Squares of differential operators for a quartic dispersion

(a) On the line, with p = −i d/dx, let H = p⁴ + 6px²p + 3p² + 6x². Enclose E₀, the infimum of ⟨H⟩.
(b) As in (a), with H = p⁴ + 6px²p + 4p² + 6x².
(c) As in (a), with H = p⁴ + 6px²p + 6p² + 6x².

Bounds are rounded outwards (lower ones down, upper ones up). Gaps and percentages come from the rounded numbers as printed.

(a) H is real, so take ψ real. Products are reduced by parts: ∫fψψ′ = −½∫f′ψ², ∫fψ′ψ″ = −½∫f′ψ′² and ∫fψψ″ = ∫(½f″ψ² − fψ′²).

The squares
  ‖ψ″ + (1/3)ψ‖² = ⟨p⁴ − (2/3)p² + 1/9⟩
  6‖xψ′‖² = ⟨6px²p⟩
  (11/3)‖ψ′ + (14/11)xψ‖² = ⟨(11/3)p² + (196/33)x² − 14/3⟩
  (2/33)‖xψ‖² = ⟨(2/33)x²⟩
add up to ⟨H − 41/9⟩, so E₀ ≥ 41/9 > 4.55.

Mixing xψ′ into the squares does better:
  ‖ψ″ + (7/3)xψ′ + (5/3)ψ‖² = ⟨p⁴ + (49/9)px²p − (17/3)p² − 10/9⟩
  (5/9)‖xψ′ + (1/2)ψ‖² = ⟨(5/9)px²p − 5/36⟩
  (26/3)‖ψ′ + (43/52)xψ‖² = ⟨(26/3)p² + (1849/312)x² − 43/6⟩
  (23/312)‖xψ‖² = ⟨(23/312)x²⟩
These add up to ⟨H − 101/12⟩, so E₀ ≥ 101/12 > 8.41.

The state e^(−x²/2) has ⟨p⁴⟩ = 3/4, ⟨px²p⟩ = 3/4, ⟨p²⟩ = 1/2 and ⟨x²⟩ = 1/2, so E₀ ≤ 3/4 + 9/2 + 3/2 + 3 = 39/4 = 9.75.

So 8.41 ≤ E₀ ≤ 9.75, a gap of 21% of the height above the least value of H's Weyl symbol (6.41). Numerically (uncertified) E₀ ≈ 9.414. On the same scale the lower bounds 4.55 and 8.41 miss it by 76% and 16%, and the upper by 5.2%.

(b) The squares
  ‖ψ″ + (3/5)ψ‖² = ⟨p⁴ − (6/5)p² + 9/25⟩
  6‖xψ′‖² = ⟨6px²p⟩
  (26/5)‖ψ′ + (27/26)xψ‖² = ⟨(26/5)p² + (729/130)x² − 27/5⟩
  (51/130)‖xψ‖² = ⟨(51/130)x²⟩
add up to ⟨H − 126/25⟩, so E₀ ≥ 126/25 = 5.04.

Mixing xψ′ into the squares does better:
  ‖ψ″ + (19/8)xψ′ + (3/2)ψ‖² = ⟨p⁴ + (361/64)px²p − (43/8)p² − 21/16⟩
  (23/64)‖xψ′ + (20/23)ψ‖² = ⟨(23/64)px²p − 15/368⟩
  (75/8)‖ψ′ + (4/5)xψ‖² = ⟨(75/8)p² + 6x² − 15/2⟩
These add up to ⟨H − 1629/184⟩, so E₀ ≥ 1629/184 > 8.85.

The state e^(−x²/2) has ⟨p⁴⟩ = 3/4, ⟨px²p⟩ = 3/4, ⟨p²⟩ = 1/2 and ⟨x²⟩ = 1/2, so E₀ ≤ 3/4 + 9/2 + 2 + 3 = 41/4 = 10.25.

So 8.85 ≤ E₀ ≤ 10.25, a gap of 20% of the height above the least value of H's Weyl symbol (6.89). Numerically (uncertified) E₀ ≈ 9.889. On the same scale the lower bounds 5.04 and 8.85 miss it by 70% and 15%, and the upper by 5.2%.

(c) The squares
  ‖ψ″‖² = ⟨p⁴⟩
  6‖xψ′‖² = ⟨6px²p⟩
  6‖ψ′ + xψ‖² = ⟨6p² + 6x² − 6⟩
add up to ⟨H − 6⟩, so E₀ ≥ 6.

Mixing xψ′ into the squares does better:
  ‖ψ″ + (7/3)xψ′ + (5/3)ψ‖² = ⟨p⁴ + (49/9)px²p − (17/3)p² − 10/9⟩
  (5/9)‖xψ′ + (1/5)ψ‖² = ⟨(5/9)px²p − 4/45⟩
  (35/3)‖ψ′ + (5/7)xψ‖² = ⟨(35/3)p² + (125/21)x² − 25/3⟩
  (1/21)‖xψ‖² = ⟨(1/21)x²⟩
These add up to ⟨H − 143/15⟩, so E₀ ≥ 143/15 > 9.53.

The state e^(−x²/2) has ⟨p⁴⟩ = 3/4, ⟨px²p⟩ = 3/4, ⟨p²⟩ = 1/2 and ⟨x²⟩ = 1/2, so E₀ ≤ 3/4 + 9/2 + 3 + 3 = 45/4 = 11.25.

So 9.53 ≤ E₀ ≤ 11.25, a gap of 22% of the height above the least value of H's Weyl symbol (7.77). Numerically (uncertified) E₀ ≈ 10.765. On the same scale the lower bounds 6.00 and 9.53 miss it by 61% and 16%, and the upper by 6.2%.